Bottom of the lowest band, from local energies, in an orthorhombic lattice with space group Pnma

A particle in the infinite continuum has H = −∇² + V, where

V = 6 C₁ − 8 C₂ + 6 C₃
C₁ = cos x cos z
C₂ = sin x sin y cos z
C₃ = sin 2x sin z

The coordinates are the phases bᵢ·r of the cell's reciprocal basis, so ∇² = ∂x² + 1.5∂y² + 2∂z², with energies in units of ħ²b₁²/2m. Reciprocal vectors G = (h, j, l) have integer entries, and |G|² = h² + 1.5j² + 2l². Bound the least energy E₀, which is measured from V's mean.

Bounds are rounded outwards (lower ones down, upper ones up). Percentages come from the printed numbers.

Term by term V ≥ −(6×1 + 8×1 + 6×1) = −20, and subdividing the cell proves V ≥ v = −11.7. To improve on E₀ ≥ −11.7, write H = (∇ + ∇S)†·(∇ + ∇S) + ε, with S real and periodic. Here ε = V + ∇²S − |∇S|² is the local energy of exp(−S). The first term is nonnegative and annihilates exp(−S), so min ε ≤ E₀ ≤ max ε (Barta).

Build S from C₁, C₂ and C₃. Each symmetrized wave C below has −∇²C = tC, so its coefficient in ∇Cᵢ·∇Cⱼ is that in CᵢCⱼ times (tᵢ + tⱼ − t)/2.

wave | t | size at most
C₁ | 3 | 1
C₂ | 4.5 | 1
C₃ | 6 | 1
C₄ = cos 2x | 4 | 1
C₅ = sin 2x sin y | 5.5 | 1
C₆ = cos 2y | 6 | 1
C₇ = cos 2z | 8 | 1
C₈ = sin x sin 2z | 9 | 1
C₉ = cos 2x cos 2y | 10 | 1
C₁₀ = cos x sin y sin 2z | 10.5 | 1
C₁₁ = cos 2x cos 2z | 12 | 1
C₁₂ = sin 2x sin y cos 2z | 13.5 | 1
C₁₃ = cos 2y cos 2z | 14 | 1
C₁₄ = cos 4x | 16 | 1
C₁₅ = sin 3x sin 2z | 17 | 1
C₁₆ = cos 2x cos 2y cos 2z | 18 | 1
C₁₇ = cos 3x sin y sin 2z | 18.5 | 1
C₁₈ = cos 4x cos 2z | 24 | 1

C₁² = 1/4 + (1/4) C₄ + (1/4) C₇ + (1/4) C₁₁, so |∇C₁|² = 3/4 + (1/4) C₄ − (1/4) C₇ − (3/4) C₁₁
C₁C₂ = (1/4) C₅ + (1/4) C₁₂, so ∇C₁·∇C₂ = (1/4) C₅ − (3/4) C₁₂
C₁C₃ = (1/4) C₈ + (1/4) C₁₅, so ∇C₁·∇C₃ = −C₁₅
C₂² = 1/8 − (1/8) C₄ − (1/8) C₆ + (1/8) C₇ + (1/8) C₉ − (1/8) C₁₁ − (1/8) C₁₃ + (1/8) C₁₆, so |∇C₂|² = 9/16 − (5/16) C₄ − (3/16) C₆ + (1/16) C₇ − (1/16) C₉ + (3/16) C₁₁ + (5/16) C₁₃ − (9/16) C₁₆
C₂C₃ = (1/4) C₁₀ − (1/4) C₁₇, so ∇C₂·∇C₃ = C₁₇
C₃² = 1/4 − (1/4) C₇ − (1/4) C₁₄ + (1/4) C₁₈, so |∇C₃|² = 3/2 − (1/2) C₇ + (1/2) C₁₄ − (3/2) C₁₈

For S = s₁C₁ + s₂C₂ + s₃C₃, ε has mean −0.75 s₁² − 0.5625 s₂² − 1.5 s₃², and its terms include C₁ times 6 − 3 s₁, C₂ times −8 − 4.5 s₂ and C₃ times 6 − 6 s₃.

The coefficients 2, −16/9 and 1 would make ∇²S cancel V. Tuned for a term-by-term estimate, S = 0.37 C₁ − 0.74 C₂ + 0.47 C₃ gives
ε = −0.74205 + 4.89 C₁ − 4.67 C₂ + 3.18 C₃ + 0.1369 C₄ + 0.1369 C₅ + 0.102675 C₆ + 0.11045 C₇ + 0.034225 C₉ − 0.4107 C₁₂ − 0.171125 C₁₃ − 0.11045 C₁₄ + 0.3478 C₁₅ + 0.308025 C₁₆ + 0.6956 C₁₇ + 0.33135 C₁₈.
The waves add up to at most 15.637 in size, so E₀ ≥ −16.38, which is no better than v.

Tuned for the true minimum, S = 0.79 C₁ − 0.94 C₂ + 0.6 C₃ gives
ε = −1.5051 + 3.63 C₁ − 3.77 C₂ + 2.4 C₃ + 0.1201 C₄ + 0.3713 C₅ + 0.165675 C₆ + 0.2808 C₇ + 0.055225 C₉ + 0.3024 C₁₁ − 1.1139 C₁₂ − 0.276125 C₁₃ − 0.18 C₁₄ + 0.948 C₁₅ + 0.497025 C₁₆ + 1.128 C₁₇ + 0.54 C₁₈.
Subdivision proves −6.06 ≤ ε ≤ 5.8 everywhere.

Since min ε is concave in S, it can be maximized numerically, and then proved by subdivision. The listed waves join S in order of their terms' sizes in the last ε above. The shortfall is measured from the upper end of −4.339 ≤ E₀ ≤ −4.338, which Ritz's method and a Schur complement give in 557 fully symmetric functions (the ground state is positive, so it has that symmetry).

waves in S | rounded coefficients of C₁, C₂, C₃ | E₀ ≥ | relative shortfall | time
C₁, C₂ and C₃ | 0.79, −0.94, 0.60 | −6.06 | 40% | 0.1 s
+ C₁₂, C₁₇ | 0.83, −1.1, 0.57 | −5.99 | 38% | 0.3 s
+ C₁₅, C₁₆, C₁₈ | 1.0, −1.1, 0.75 | −5.44 | 25% | 2.5 s
+ C₅, C₇, C₁₁, C₁₃, C₁₄ | 1.1, −1.2, 0.77 | −5.19 | 20% | 0.5 s
+ C₄, C₆, C₈, C₉, C₁₀ | 1.1, −1.2, 0.73 | −4.92 | 13% | 0.7 s
+ 18 more from the previous row's ε | 1.2, −1.3, 0.75 | −4.64 | 7.0% | 1.3 s

Second-order perturbation theory gives −6²×(1/4)/3 − 8²×(1/8)/4.5 − 6²×(1/4)/6 ≈ −6.278, which is provably too low, by about 45% of |E₀|.

Scale V by λ, and compare the first row's bound and relative shortfall with those of the Schur complement on the 8 functions of least t, which lowers λV among the rest to a floor proved afresh for each λ. Barta's bounds use the unrounded coefficients.

λ | E₀ at most | floor of λV | rounded coefficients in S | Barta | Schur
0.25 | −0.3743 | −2.91 | 0.37, −0.38, 0.22 | −0.761 (103%) | −0.3775 (0.85%)
1 | −4.338 | −11.7 | 0.79, −0.94, 0.60 | −6.06 (40%) | −6.13 (41%)
4 | −30.2 | −46.5 | 1.6, −2.1, 1.4 | −33.8 (12%) | −46.4 (54%)
16 | −152.3 | −186 | 3.1, −4.5, 3.1 | −158.9 (4.3%) | −213 (40%)

Barta's bound is the higher only at λ = 1, 4 and 16.